Weighted cluster bounds for the Kondo lattice model on a two-dimensional net with four-rings, hexagons and three sites per cell at n = 1

Spin-½ electrons move on an infinite two-dimensional lattice with sites A, B and C in each cell. Each site i also has a localized spin ½, labelled i′. Each cell's bonds, with the far end's cell offset in brackets, are of four types:
  α: A–B, A–B(1,1)
  β: A–C
  γ: A–A(1,0)
  δ: C–C(1,0)
Coordination numbers are 5 for A, 2 for B, and 3 for C.

  H = −Σ_bonds t T_ij + Σ_sites J_K S_i·S_i′,

with T_ij = Σ_σ (c†_iσ c_jσ + h.c.) and S_i the spin at i. Here t = 1 and J_K = 1.5. There is n = 1 electron per site, and e is the ground-state energy per site. How well do clusters of 2 to 5 sites, and stars, bound e from below?

Bounds are rounded outwards (lower ones down, upper ones up), and levels are rounded down unless marked “about”. Unless stated otherwise, gaps and percentages come from the printed numbers.

Single bonds. Sharing each site's terms equally among its bonds writes H as a sum of two-site operators h.
  α, 2 per cell (1 = A, 2 = B): h = −T_12 + 0.3 S_1·S_1′ + 0.75 S_2·S_2′. With N = 0 to 4 electrons the lowest levels are 0, −1.3320, −2.0682, −1.3320 and 0.
  β, 1 per cell (1 = A, 2 = C): h = −T_12 + 0.3 S_1·S_1′ + 0.5 S_2·S_2′. The levels are 0, −1.2258, −2.0370, −1.2258 and 0.
  γ, 1 per cell (1 = A, 2 = A): h = −T_12 + 0.3(S_1·S_1′ + S_2·S_2′). The levels are 0, −0.075 − 0.05√469 ≥ −1.1579, −2.0198, −0.075 − 0.05√469 ≥ −1.1579 and 0.
  δ, 1 per cell (1 = C, 2 = C): h = −T_12 + 0.5(S_1·S_1′ + S_2·S_2′). The levels are 0, −0.125 − 0.25√21 ≥ −1.2707, −2.0610, −0.125 − 0.25√21 ≥ −1.2707 and 0.
The minima add, so e ≥ [2 × (−2.0682) − 2.037 − 2.0198 − 2.061]/3 ≥ −3.4181.

Stars. Give each site its own terms and half of each of its bonds. Its neighbours then enter through a single orbital 2, with hopping ½√(Σt²).
  A: Σt² = 5 × 1², so h = −√1.25 T_12 + 1.5 S_1·S_1′, with lowest levels 0, −0.5625 − 0.0625√401 ≥ −1.8141, −2.3701, −0.5625 − 0.0625√401 ≥ −1.8141 and 0 for N = 0 to 4.
  B: Σt² = 2 × 1², so h = −√0.5 T_12 + 1.5 S_1·S_1′, with lowest levels 0, −0.5625 − 0.0625√209 ≥ −1.4661, −1.6638, −0.5625 − 0.0625√209 ≥ −1.4661 and 0 for N = 0 to 4.
  C: Σt² = 3 × 1², so h = −√0.75 T_12 + 1.5 S_1·S_1′, with lowest levels 0, −0.5625 − 0.0625√273 ≥ −1.5952, −1.9215, −0.5625 − 0.0625√273 ≥ −1.5952 and 0 for N = 0 to 4.
So e ≥ [−2.3701 − 1.6638 − 1.9215]/3 ≥ −1.9852.

Upper bounds come from trial states. Uncorrelated sites, filled at random so as to minimize just the on-site terms, have energy −1.125. A Fermi sea among frozen local spins (hardly any net spin) gives e ≤ −1.6018. Separate strips holding 4/5 of the bonds, in matrix-product states of bond dimension 120, give e ≤ −1.6754. A gap is the distance from a lower bound to −1.6754, relative to the energy −1.125 + 1.6754 = 0.5504 gained over the uncorrelated sites.

Anderson's clusters. Averaging a ground state over the lattice's symmetries keeps its energy and gives equivalent terms equal means. So if a cluster operator h has the same total coefficient, for each type of term, as one cell of H, then 3e = ⟨h⟩, which is at least the lowest level λ of h over all sectors of particle number and Sᶻ. Particle–hole symmetry makes a chemical potential unnecessary. A cluster's means refer to the lowest state of h, or to a mixture if there are several. Several clusters (I, II, …) may share h, and then their λ add. In equal sharing, each of them counts once for every symmetric copy that it has per cell. The table gives the lower bound on e when each total is shared equally, and when the shares are optimized. Sites are named by position, so B10 is site B of cell (1,0).
row | sites | shape | bonds | largest sector | equal weights | optimized | gap | seconds
(a) | A00 B00 C00; A00 C00 A10; A00 C00 C10 | path; path; path | 1α 1β; 1β 1γ; 1β 1δ | 56 | −3.0785 | −2.8687 | 217% | 0.4
(b) | A00 C00 C10; A00 B00 A10 | path; path | 1β 1δ; 1α 1γ | 56 | −2.7545 | −2.6125 | 170% | 0.2
(c) | A00 C00 A10 C10; A00 B00 C00 A10 | 4-ring; star | 2β 1γ 1δ; 1α 1β 1γ | 346 | −2.7431 | −2.4348 | 138% | 0.9
(d) | A00 C00 A10 C10; A00 B00 A11 B11 | 4-ring; path | 2β 1γ 1δ; 3α | 346 | −2.5127 | −2.4242 | 136% | 0.7
(e) | A00 B00 C00 A10 C10 | 4-ring, one dangling site | 1α 2β 1γ 1δ | 2252 | −2.4896 | −2.3964 | 131% | 4
Optimized, (c) with 4 sites beats every equal-weight row. No row reaches the star bound.

Number the sites as listed, from 1. Row (a) has bonds α 12, β 13 in I, β 12, γ 13 in II and β 12, δ 23 in III. Its optimized weights round to
  h on I = −2 T_12 − 0.38 T_13 + 0.62 S_1·S_1′ + 1.5 S_2·S_2′.
  h on II = −0.3 T_12 − T_13 + 0.88 S_1·S_1′.
  h on III = −0.32 T_12 − T_23 + 1.38 S_2·S_2′ + 0.12 S_3·S_3′.
With 0, 1, 2, … electrons the lowest levels are about 0.00, −2.69, −4.212, −4.230, −4.212, −2.69, 0.00 on I; 0.00, −1.42, −2.131, −2.131, −2.131, −1.42, 0.00 on II; 0.00, −1.69, −2.244, −2.245, −2.244, −1.69, 0.00 on III. The proved minima give e ≥ [−4.2296 − 2.1315 − 2.2449]/3 ≥ −2.8687.

Row (b) has bonds β 12, δ 23 in I and α 12, γ 13 in II. Its optimized weights round to
  h on I = −T_12 − T_23 + 1.5 S_2·S_2′.
  h on II = −2 T_12 − T_13 + 1.5 S_1·S_1′ + 1.5 S_2·S_2′.
The levels are about 0.00, −2.08, −2.927, −2.927, −2.927, −2.08, 0.00 on I; 0.00, −3.01, −4.75, −4.910, −4.75, −3.01, 0.00 on II. The proved minima give e ≥ [−2.9270 − 4.9103]/3 ≥ −2.6125.

Row (c) has bonds β 12 34, γ 13, δ 24 in I and α 12, β 13, γ 14 in II. Its optimized weights round to
  h on I = −0.56(T_12 + T_34)/2 − 0.07 T_13 − T_24 + 0.02(S_1·S_1′ + S_3·S_3′)/2 + 1.5(S_2·S_2′ + S_4·S_4′)/2.
  h on II = −2 T_12 − 0.44 T_13 − 0.93 T_14 + 1.48 S_1·S_1′ + 1.5 S_2·S_2′.
The levels are about 0.00, −1.47, −2.30, −2.333, −2.361, −2.333, −2.30, −1.47, 0.00 on I; 0.00, −3.02, −4.77, −4.943, −4.943, −4.943, −4.77, −3.02, 0.00 on II. The proved minima give e ≥ [−2.3609 − 4.9434]/3 ≥ −2.4348.

Row (d) has bonds β 12 34, γ 13, δ 24 in I and α 12 14 34 in II. In its certificate, h is the sum over rows of the coefficient times the average of the operators.
operators | equal share | mean at equal shares (uncertified) | optimized coefficient, rounded
T_ij on α bonds, total −2:
  II: T_12 | 1/3 | 1.41 | −0.19
  II: T_14 | 1/3 | 0.93 | −1
  II: T_34 | 1/3 | 1.44 | −0.81
S_i·S_i′ on A, total 1.5:
  I: S_1·S_1′, S_3·S_3′ | 1/3 | −0.07 | 1.07
  II: S_1·S_1′ | 1/3 | −0.27 | 0.33
  II: S_3·S_3′ | 1/3 | −0.37 | 0.1
S_i·S_i′ on B, total 1.5:
  II: S_2·S_2′ | 1/2 | −0.39 | 0.02
  II: S_4·S_4′ | 1/2 | −0.26 | 1.48
The terms that leave no choice add −(T_12 + T_34)/2 − T_13 − T_24 + 1.5(S_2·S_2′ + S_4·S_4′)/2 on I.
The levels are about 0.00, −1.80, −3.18, −3.84, −4.283, −3.84, −3.18, −1.80, 0.00 on I; 0.00, −1.96, −2.75, −2.92, −2.989, −2.92, −2.75, −1.96, 0.00 on II. The proved minima give e ≥ [−4.2830 − 2.9895]/3 ≥ −2.4242. Equal weights let ⟨T_34⟩ in II exceed ⟨T_14⟩ in II by 0.51, and the optimum brings both to about 1.31.

Reweighting (d) gains 0.0885, or 11% of its gap at equal weights. By the unrounded bounds of separate runs, reweighting only S_i·S_i′ gives 42% of that gain and only T_ij gives 11%.

The gap 0.7488 of (d) splits among the terms of H by the difference of their uncertified means:
term | coefficient per site | mean in the bound | in the best trial state | part of the gap
T_ij on α bonds | −2/3 | 1.3054 | 0.4547 | 0.567
T_ij on β bonds | −1/3 | 0.1516 | 0.6256 | −0.158
T_ij on γ bonds | −1/3 | 1.8265 | 0.6212 | 0.402
T_ij on δ bonds | −1/3 | 1.6556 | 0.7563 | 0.300
S_i·S_i′ on A | 0.5 | −0.1826 | −0.3766 | −0.097
S_i·S_i′ on B | 0.5 | −0.2001 | −0.5892 | −0.195
S_i·S_i′ on C | 0.5 | −0.3026 | −0.4435 | −0.070

Result: −1.9852 ≤ e ≤ −1.6754, a gap of 56%. The lower bound comes from the stars, as worked above. The best mean-field energy found, −1.6018, is too high by 0.0736 to 0.3834.